Two fermions and an impurity in a one-dimensional trap

Two identical fermions A of mass 1 and an atom B of mass 3 move on a continuous line, each in a harmonic trap with ħ = ω = 1. Pairs repel by gδ(x − x′), with g(AB) = 3. E is the third level of odd parity of the internal motion, without the centre of mass's ½.

Bounds are rounded outwards (lower ones down, upper ones up). Gaps come from the printed numbers.

In mass-scaled coordinates this is a plane oscillator, where a pair of reduced mass μ makes a δ line of strength γ = g√μ: 3√(3/4) = 2.5981 for AB. Each ordering fills a wedge of angle φ, with cos²φ = (1/2) × (3/4)/1² = 3/8 (52.24°) for AAB and cos²φ = (3/4) × (3/4)/3² = 1/16 (75.52°) for ABA. Free levels are 2, 4, 4, 6, 6, 6, 8, 8, …, and hard cores on all three pairs give 3 + 180°/75.52° in ABA, so 4 ≤ E ≤ 5.384.

In the free states with (2, 1) and (0, 3) quanta along and across AA, √π V = 2 × 2.5981 × [[0.2686, 0.2283], [0.2283, 0.3760]] ≈ [[1.396, 1.186], [1.186, 1.954]], with eigenvalues 0.457 and 2.893, so first order estimates 4 + 2.893/√π = 5.632, beyond even the hard-core value.

Weinstein weakens each line by letting it act on only n Hermite modes. With G their free resolvent, each negative eigenvalue of 1/γ + G(ε) is a level lifted above ε. Take ε = 4.34 and the mode x exp(−x²/2), which leaves 2.84 for the motion across. On one line G = Γ(−1.17)/2Γ(−0.67) = −0.7044. Between lines whose directions differ by θ, √π G = Σⱼ C(2j, j) 4⁻ʲ cos²ʲ⁻¹θ (cos²θ − 2j sin²θ)/(2j + 2 − ε):
AB and the other AB, θ = 180° − 75.52°: −√(1/16) × [−1/2.34 + (29/32)/0.34 − (177/2048)/1.66 − 0.00679/3.66 − 0.000497/5.66 + …], so the whole series gives G = −0.3081.
On the normalized difference of the AB modes, 1/γ + G = 0.3849 − 0.7044 + 0.3081 ≈ −0.011. Of three free levels under 4.34, two can stay, so E ≥ 4.34. At 4.39, 0.058 lifts zero of three, too few.

Rayleigh–Ritz with polynomials in each wedge's polar coordinates gives upper bounds. Gaps are relative to the shift from 4, about 0.822.
n | trial functions | lower | upper | gap | time
1 | hard cores | 4.34 | 5.39 | 128% | 50 ms
2 | hard cores | 4.81 | 5.39 | 71% | 50 ms
4 | 40 | 4.82183 | 4.82235 | 0.063% | 50 ms
8 | 84 | 4.822246 | 4.822307 | 0.0074% | 70 ms
16 | 180 | 4.8222974 | 4.8223066 | 0.0011% | 0.11 s
32 | 288 | 4.8223050 | 4.8223066 | 0.00019% | 0.19 s
So 4.8223050 ≤ E ≤ 4.8223066.

The same methods enclose the other low levels of this symmetry.
level | free | bounds (lower at n = 8) | all cores hard
lowest | 2 | [2.893192, 2.893211] | 1 + 180°/75.52° ≈ 3.383 in ABA
second | 4 | [4.191106, 4.191109] | 1 + 180°/52.24° ≈ 4.446 in AAB
fourth | 6 | [6.169663, 6.169672] | 3 + 180°/52.24° ≈ 6.446 in AAB
fifth | 6 | [6.76609, 6.76623] | 5 + 180°/75.52° ≈ 7.383 in ABA
sixth | 6 | [7.009441, 7.009443] | 1 + 360°/52.24° ≈ 7.891 in AAB

Scaling all couplings:
g(AB) | lower at n = 16 | upper
0.3 | 4.1497638 | 4.1497639
1.5 | 4.5541242 | 4.5541269
6 | 5.060787 | 5.060807
30 | 5.316416 | 5.316450